A Delsarte–Yudin test of an eigenspace embedding of the block graph of a Steiner system S(2, 3, 19) with all antipodes as a ground state of 1/(r² + 2) on S¹⁷

N = 114 classical particles lie on the unit sphere in ℝ¹⁸, and r is the chord between two. The energy E sums 1/(r² + 2) over all 6441 pairs, and E₀ is its minimum. The candidate is the vertices of the block graph of a Steiner system S(2, 3, 19), which is distance-regular with intersection array {24, 12; 1, 9}, projected on the eigenspace 5 of its adjacency matrix and normalized, together with their negatives.

Bounds are rounded outwards (lower ones down, upper ones up). Unlike other decimals, differences from a bound (also as percentages) use its printed value.

A vertex has 24, 32 others at graph distances 1, 2. The eigenvalue equation for the inner products t_i at distance i reads 24t₁ = 5, 1 + 11t₁ + 12t₂ = 5t₁, so they are 5/24, −3/16. Their squares sum to 19/6 over all vertices, which confirms the dimension 57/(19/6) = 18. The negatives repeat each count with the opposite sign.

With t = x·y = 1 − r²/2, a pair has f(t) = 1/(4 − 2t). The zonal polynomials of S¹⁷ are P₁ = t, P₂ = (18t² − 1)/17, P₃ = (20t³ − 3t)/17, P₄ = (440t⁴ − 120t² + 3)/323, … Decimals are calculated from unrounded values, and then rounded.
t | partners n | f | P₂ | P₃ | P₄
−1 | 1 | 1/6 | 1 | −1 | 1
−5/24 | 24 | 12/53 | −7/544 | 1535/58752 | −3011/705024
−3/16 | 32 | 8/35 | −47/2176 | 441/17408 | −291/139264
3/16 | 32 | 8/29 | −47/2176 | −441/17408 | −291/139264
5/24 | 24 | 12/43 | −7/544 | −1535/58752 | −3011/705024
So E/N = ½ Σ n f = 14.220088. The candidate's structure factors S_k = 1 + Σ n P_k are S₁ = 0, S₂ = 0, S₃ = 0, S₄ = 97603/58752, so it's a 3-design. Any configuration's S_k are sums of squares, and for h = Σ c_k P_k,
2E/N = 114c₀ − h(1) + Σ n (f − h) + Σ_(k≥1) c_k S_k.
A bound needs h ≤ f and c₁, c₂, … ≥ 0.

In an ideal 3-design, the 113 partners would have Σt = −1, Σt² = 16/3, Σt³ = −1. Gauss quadrature puts them at the roots of 285t² + 51t − 13, that is at −0.321, 0.1421, with weights 36.83, 76.17. Let h touch f nearby. The divided differences of f at −1/3, −1/3, 1/7, 1/7 are
order 0: 3/14, 3/14, 7/26, 7/26
order 1: 9/98, 3/26, 49/338
order 2: 9/182, 21/338
order 3: 9/338
Newton's products expand as
t + 1/3 = 1/3 + P₁
(t + 1/3)² = 1/6 + (2/3) P₁ + (17/18) P₂
(t + 1/3)²(t − 1/7) = 5/378 + (209/1260) P₁ + (187/378) P₂ + (17/20) P₃
So h = 12595/49686 + (42803/331240) P₁ + (425/7098) P₂ + (153/6760) P₃. The slack f − h = (9/338)(t + 1/3)²(t − 1/7)²/(2 − t) is nonnegative on [−1, 1). Hence E₀/N ≥ (114c₀ − h(1))/2 = (114 × 12595/49686 − 7705/16562)/2, and
14.21642 ≤ E₀/N ≤ 14.22009.

These bounds differ by 0.00367, which is 3.4% of the 0.109 saved over random positions. Of the slack, 70.4% comes from t = −1, 7.6% from t = −5/24, 12.4% from t = −3/16, 3.5% from t = 3/16 and 6.1% from t = 5/24. The candidate is not a ground state: numerical descent reaches a verified E/N ≤ 14.21738, which is below the candidate's E/N by 0.00271, or 74% of the gap. So 14.21642 ≤ E₀/N ≤ 14.21738.

Lower degrees give 14.06 (degree 1, contacts at −0.009) and 14.175 (degree 2, contacts at −1, 0.039).